Delsarte–Yudin bounds for 4 particles on the sphere S² with the soft-core repulsion 1/(1 + (r/1.2)⁶)

N = 4 classical particles lie on the unit sphere in ℝ³, and r is the chord between two. The energy E sums 1/(1 + (r/1.2)⁶) over all 6 pairs, and E₀ is its minimum. Particles may coincide.

Bounds, including those on the energy's second difference in N, are rounded outwards (lower ones down, upper ones up). Gaps and the slack on the trial come from the printed bounds.

Write 1/(1 + (r/1.2)⁶) as f(t), with t = x·y = 1 − r²/2. The zonal polynomials of S² are P₁ = t, P₂ = (3t² − 1)/2, P₃ = (5t³ − 3t)/2, P₄ = (35t⁴ − 30t² + 3)/8, P₅ = (63t⁵ − 70t³ + 15t)/8, … By the addition theorem, each structure factor S_k = 1 + (1/2) Σ_pairs P_k(t) is a sum of squares. For h = Σ c_k P_k,
E = 8 c₀ − 2 h(1) + Σ_pairs (f − h) + 2 Σ_(k≥1) c_k S_k,
so E₀ ≥ 8 c₀ − 2 h(1) if h ≤ f and c₁, c₂, … ≥ 0. Numerically f = 0.412 + 0.574 P₁ + 0.196 P₂ − 0.0817 P₃ − 0.106 P₄ − 0.0310 P₅ + 0.0170 P₆ + … The negative P₃ term rules out h = f.

Linear programs find h, and interval arithmetic proves h ≤ f. The dual optimum (uncertified) gives a particle w partners at each contact point t, and its first negative S_k shows the least degree worth trying next.
degree | t (w) with w ≥ 0.01 | f(t) | lower bound | next S_k ≤ −0.002 (k ≤ 30) | seconds
1 | −0.333 (3) | 0.136 | 0.81625346 | – | 0.03

The best of 300 descents has, numerically, the point group Td and the same distances around every particle. Its pairs lie at t = −1/3 (×6), where f = 0.1360. Its S_k start 0, 0, 2.2, 1.0, 0, 1.6. Its verified energy gives 0.81625346 ≤ E₀ ≤ 0.81625347. Relative to the upper bound, the gap is under 0.0001% at degree 1.

A short certificate is exactly
h = 0.2242 + 0.2645 P₁,
with h ≤ f proved on 9 subintervals. It has h(1) = 0.4887 against f(1) = 1, so E₀ ≥ 0.8162000. Its slack on the trial is 5.35×10⁻⁵. From unrounded values, the S_k supply under 0.1% of that. The table shares out the rest, assigning the trial's pairs to the nearest local minimum of f − h.
t | P₁ | f | h | pairs | share of slack
−0.333 | −0.333 | 0.13613 | 0.13612 | 6 | over 99.9%
1 | 1 | 1.00000 | 0.48870 | 0 | 0%

The same h gives E₀ ≥ 0.1121N² − 0.24435N for every N.
N | lower | upper
3 | 0.2758 | 0.2988
4 | 0.8162000 | 0.81625347
5 | 1.580 | 1.975
6 | 2.569 | 3.396
With the best bounds for 4, this puts E₀(5) − 2E₀(4) + E₀(3) between 0.22 and 0.65.